Delsarte–Yudin bounds for 105 particles on the sphere S² with the flat-topped repulsion exp(−(r/0.6)⁸)

N = 105 classical particles lie on the unit sphere in ℝ³, and r is the chord between two. The energy E sums exp(−(r/0.6)⁸) over all 5460 pairs, and E₀ is its minimum. Particles may coincide.

Bounds are rounded outwards (lower ones down, upper ones up). Gaps and the slack on the trial come from the printed bounds.

Write exp(−(r/0.6)⁸) as f(t), with t = x·y = 1 − r²/2. The zonal polynomials of S² are P₁ = t, P₂ = (3t² − 1)/2, P₃ = (5t³ − 3t)/2, P₄ = (35t⁴ − 30t² + 3)/8, P₅ = (63t⁵ − 70t³ + 15t)/8, … By the addition theorem, each structure factor S_k = 1 + (2/105) Σ_pairs P_k(t) is a sum of squares. For h = Σ c_k P_k,
E = 5512.5 c₀ − 52.5 h(1) + Σ_pairs (f − h) + 52.5 Σ_(k≥1) c_k S_k,
so E₀ ≥ 5512.5 c₀ − 52.5 h(1) if h ≤ f and c₁, c₂, … ≥ 0. Numerically f = 0.0816 + 0.223 P₁ + 0.307 P₂ + 0.314 P₃ + 0.249 P₄ + 0.137 P₅ + 0.0126 P₆ − 0.0877 P₇ − 0.140 P₈ − 0.139 P₉ + … The negative P₇ term rules out h = f.

Linear programs find h, and interval arithmetic proves h ≤ f. The dual optimum (uncertified) gives a particle w partners at each contact point t, and its first negative S_k shows the least degree worth trying next. Up to degree 3 nothing beats h = 0 noticeably.
degree | t (w) with w ≥ 0.01 | f(t) | lower bound | next S_k ≤ −0.002 (k ≤ 30) | seconds
4 | −1 (11.5), −0.297 (53.3), 0.673 (39.2) | <10⁻¹², <10⁻¹², 2×10⁻⁵ | 0.03 | S₅ = −41 | 0.05
5 | −0.777 (28.8), −0.012 (46.1), 0.754 (29), 1 (0.13) | <10⁻¹², <10⁻¹², 0.031, 1 | 52 | S₆ = −32 | 0.07
7 | −0.878 (16), −0.417 (30.6), 0.205 (32.5), 0.741 (22.1), 1 (2.8) | <10⁻¹², <10⁻¹², <10⁻¹², 0.014, 1 | 164.2 | S₈ = −6.6 | 0.06
9 | −1 (2.6), −0.812 (16.9), −0.369 (28.5), 0.216 (31), 0.737 (22), 1 (2.9) | <10⁻¹², <10⁻¹², <10⁻¹², <10⁻¹², 0.01, 1 | 166.9 | S₁₁ = −14 | 0.07
12 | −1 (1.1), …, −0.219 (14.9), 0.23 (28.9), 0.737 (21.9), 1 (3) | <10⁻¹², …, <10⁻¹², <10⁻¹², 0.01, 1 | 167.7 | S₁₃ = −11 | 0.1
30 | −0.908 (10.9), …, 0.125 (18.1), 0.303 (14), 0.738 (21.7), 1 (3) | <10⁻¹², …, <10⁻¹², <10⁻¹², 0.011, 1 | 168.8 | – | 0.3

The best of 300 descents puts the particles on 24 sites, to within r = 0.02: 9 sites holding 5 and 15 sites holding 4. Between sites t runs from −0.957 to 0.728. Its S_k start 0.016, 0.049, 0.078, 0.26, 0.029, 0.26, 0.13, 8.4, 21. Its verified energy gives 168.8 ≤ E₀ ≤ 184.2. Relative to the upper bound, the gap is 100% at degree 4, 72% at 5, 11% at 7, 9.4% at 9, 9.0% at 12 and 8.4% at 30.

A short certificate is exactly
h = 0.03977 + 0.1153 P₁ + 0.1735 P₂ + 0.2001 P₃ + 0.1885 P₄ + 0.1455 P₅ + 0.0887 P₆ + 0.039 P₇ + 0.0094 P₈,
with h ≤ f proved on 23 subintervals. It has h(1) = 0.99977 against f(1) = 1, so E₀ ≥ 166.7. Its slack on the trial is 17.5. From unrounded values, the S_k supply 56.7% of that, including S₂ (2.6%), S₃ (4.7%), S₄ (15.0%), S₆ (6.9%) and S₈ (24.0%). The table shares out the rest, assigning the trial's pairs to the nearest local minimum of f − h.
t | P₁, P₂, P₃, P₄, P₅, P₆, P₇, P₈ | f | h | pairs | share of slack
−1 | −1, 1, −1, 1, −1, 1, −1, 1 | <10⁻¹² | −0.00003 | 229 | 0.5%
−0.816 | −0.816, 0.499, −0.134, −0.182, 0.375, −0.409, 0.299, −0.099 | <10⁻¹² | −0.00001 | 689 | 0.8%
−0.368 | −0.368, −0.297, 0.427, −0.053, −0.307, 0.251, 0.092, −0.283 | <10⁻¹² | −0.00006 | 1381 | 2.2%
0.215 | 0.215, −0.431, −0.298, 0.211, 0.32, −0.05, −0.294, −0.075 | <10⁻¹² | −4×10⁻⁶ | 1834 | 20.8%
0.737 | 0.737, 0.315, −0.105, −0.371, −0.409, −0.243, 0.018, 0.237 | 0.01049 | 0.01040 | 1147 | 18.8%
1 | 1, 1, 1, 1, 1, 1, 1, 1 | 1.00000 | 0.99977 | 180 | 0.2%

The same h gives E₀ ≥ 0.019885N² − 0.499885N for every N.
N | lower | trial's sites × occupancy | upper
103 | 159.4 | 12×5 + 7×4 + 5×3 | 180.9
104 | 163.0 | 12×5 + 9×4 + 2×3 + 1×2 | 185.0
105 | 166.7 | 9×5 + 15×4 | 184.2
106 | 170.4 | 12×5 + 10×4 + 2×3 | 190.2
107 | 174.1 | 1×6 + 11×5 + 10×4 + 2×3 | 195.3

Must particles come close? If all pairs have r ≥ r₀, h ≤ f is only needed there, and degree 30 gives E ≥ 169.2 for r₀ = 0.02, E ≥ 171.3 for r₀ = 0.05 and E ≥ 186.8 for r₀ = 0.1. The last exceeds the upper bound, so every ground state has a pair with r < 0.1.